Critical couplings of the finite-range well r⁴ in two dimensions, from Birman–Schwinger traces

In the continuum in two dimensions, H = −∇² − g v(r) (ħ = 1, mass ½), with v(r) = r⁴ for r < 1 and v = 0 beyond. Bound states with |m| = 1 appear at couplings g₁ < g₂ < …. Bound the first two from the sums Tₙ = Σⱼ gⱼ⁻ⁿ, then repeat for |m| = 2 and for |m| = 3.

Bounds are rounded outwards (lower ones down, upper ones up). Percentages come from the printed numbers.

At zero energy the radial function is r f, with f″ + 3f′/r = −g v f and f(0) = 1. It joins 1/r at r = 1 when the Jost function D(g) = f(1) + f′(1)/2 vanishes. In f = Σ(−g)ⁿfₙ, with f₀ = 1, the step from v fₙ to fₙ₊₁ turns r^p into r^(p+2)/((p + 2)(p + 4)). With D = Σ(−g)ⁿdₙ, so that dₙ₊₁ = ∫₀¹ r v fₙ dr/2:

v f₀ = r⁴
f₁ = r⁶/48
d₁ = 1/12 ≈ 0.08333333
v f₁ = r¹⁰/48
f₂ = r¹²/8064
d₂ = 1/1152 ≈ 0.0008680556
v f₂ = r¹⁶/8064
f₃ = r¹⁸/2903040
d₃ = 1/290304 ≈ 3.444665×10⁻⁶
d₄ = 1/139345920

Decimals are shown rounded, and later steps use unrounded values. D is the determinant Π(1 − g/gⱼ) of a positive kernel, so T₁ = d₁, T₂ = d₁T₁ − 2d₂, and so on by Newton's identities:

T₂ = 1/144 − 1/576 = 1/192 ≈ 0.005208333
T₃ = 1/2304 − 1/13824 + 1/96768 = 1/2688 ≈ 0.0003720238
T₄ = 1/32256 − 1/221184 + 1/3483648 − 1/34836480 = 23/860160 ≈ 0.00002673921

Positivity means Tₙ^(−1/n) < g₁ < Tₙ₋₁/Tₙ. By Bonferroni's inequalities, the first zero of D cut off at order n is a lower bound for odd n and an upper one for even n. A validated node count gives 13.9064760 < g₁ < 13.9064761, and brackets give each printed bound's relative error, from the middle of that interval.

n | Tₙ^(−1/n) | Tₙ₋₁/Tₙ | zero at order n
1 | 12.0 (14%) | none | 12.0 (14%)
2 | 13.856 (0.36%) | 16.0 (15%) | 14.06 (1.1%)
3 | 13.9041 (0.017%) | 14.000 (0.67%) | 13.9021 (0.031%)
4 | 13.90634 (0.00098%) | 13.9131 (0.048%) | 13.906554 (0.00056%)

Four traces also define a 2×2 Ritz problem, (T₁ − gT₂)(T₃ − gT₄) = (T₂ − gT₃)², or g² − 336g + 4480 = 0. Its roots G₁ ≈ 13.90912 and G₂ ≈ 322.09 give g₁ ≤ 13.9092, 2.4 times closer than T₃/T₄, and g₂ ≤ 323. Taking G₂⁻⁴ ≈ 9.29×10⁻¹¹ out of T₄ gives g₁ ≥ 13.90635, barely above 13.90634. Taking G₁⁻² ≈ 0.0051689 out of T₂ gives g₂ ≥ 159, which is 9.9% below the node count's g₂ ≈ 176.55.

For |m| = 2, the divisor is (p + 2)(p + 6) and D = f(1) + f′(1)/4:
v f₀ = r⁴
f₁ = r⁶/60
d₁ = 1/24 ≈ 0.04166667
v f₁ = r¹⁰/60
f₂ = r¹²/11520
d₂ = 1/2880 ≈ 0.0003472222
v f₂ = r¹⁶/11520
f₃ = r¹⁸/4561920
d₃ = 1/829440 ≈ 1.205633×10⁻⁶
d₄ = 1/437944320
T₂ = 1/576 − 1/1440 = 1/960 ≈ 0.001041667
T₃ = 1/23040 − 1/69120 + 1/276480 = 1/30720 ≈ 0.00003255208
T₄ = 1/737280 − 1/2764800 + 1/19906560 − 1/109486080 = 7/6758400 ≈ 1.035748×10⁻⁶
Then g² − 480g + 14080 = 0, so 31.3464 ≤ g₁ ≤ 31.386 and, from T₂, 194 ≤ g₂ ≤ 449.

For |m| = 3, the divisor is (p + 2)(p + 8) and D = f(1) + f′(1)/6:
v f₀ = r⁴
f₁ = r⁶/72
d₁ = 1/36 ≈ 0.02777778
v f₁ = r¹⁰/72
f₂ = r¹²/15552
d₂ = 1/5184 ≈ 0.0001929012
v f₂ = r¹⁶/15552
f₃ = r¹⁸/6718464
d₃ = 1/1679616 ≈ 5.953742×10⁻⁷
d₄ = 1/967458816
T₂ = 1/1296 − 1/2592 = 1/2592 ≈ 0.0003858025
T₃ = 1/93312 − 1/186624 + 1/559872 = 1/139968 ≈ 7.144490×10⁻⁶
T₄ = 1/5038848 − 1/13436928 + 1/60466176 − 1/241864704 = 11/80621568 ≈ 1.364399×10⁻⁷
Then g² − 648g + 31104 = 0, so 52.032 ≤ g₁ ≤ 52.21 and, from T₂, 230 ≤ g₂ ≤ 596.

In these two cases node counts give g₁ ≈ 31.3494 and 52.049, and g₂ ≈ 223.91 and 274.24, so g₂/g₁ goes from 12.7 to 7.14 and 5.27. Bargmann's 1/T₁ now falls short of g₁ by 23% and 31%, and T₂^(−1/2) by 1.2% and 2.2%. Since 52.21 < 159, the first |m| = 3 level binds before the second |m| = 1 level.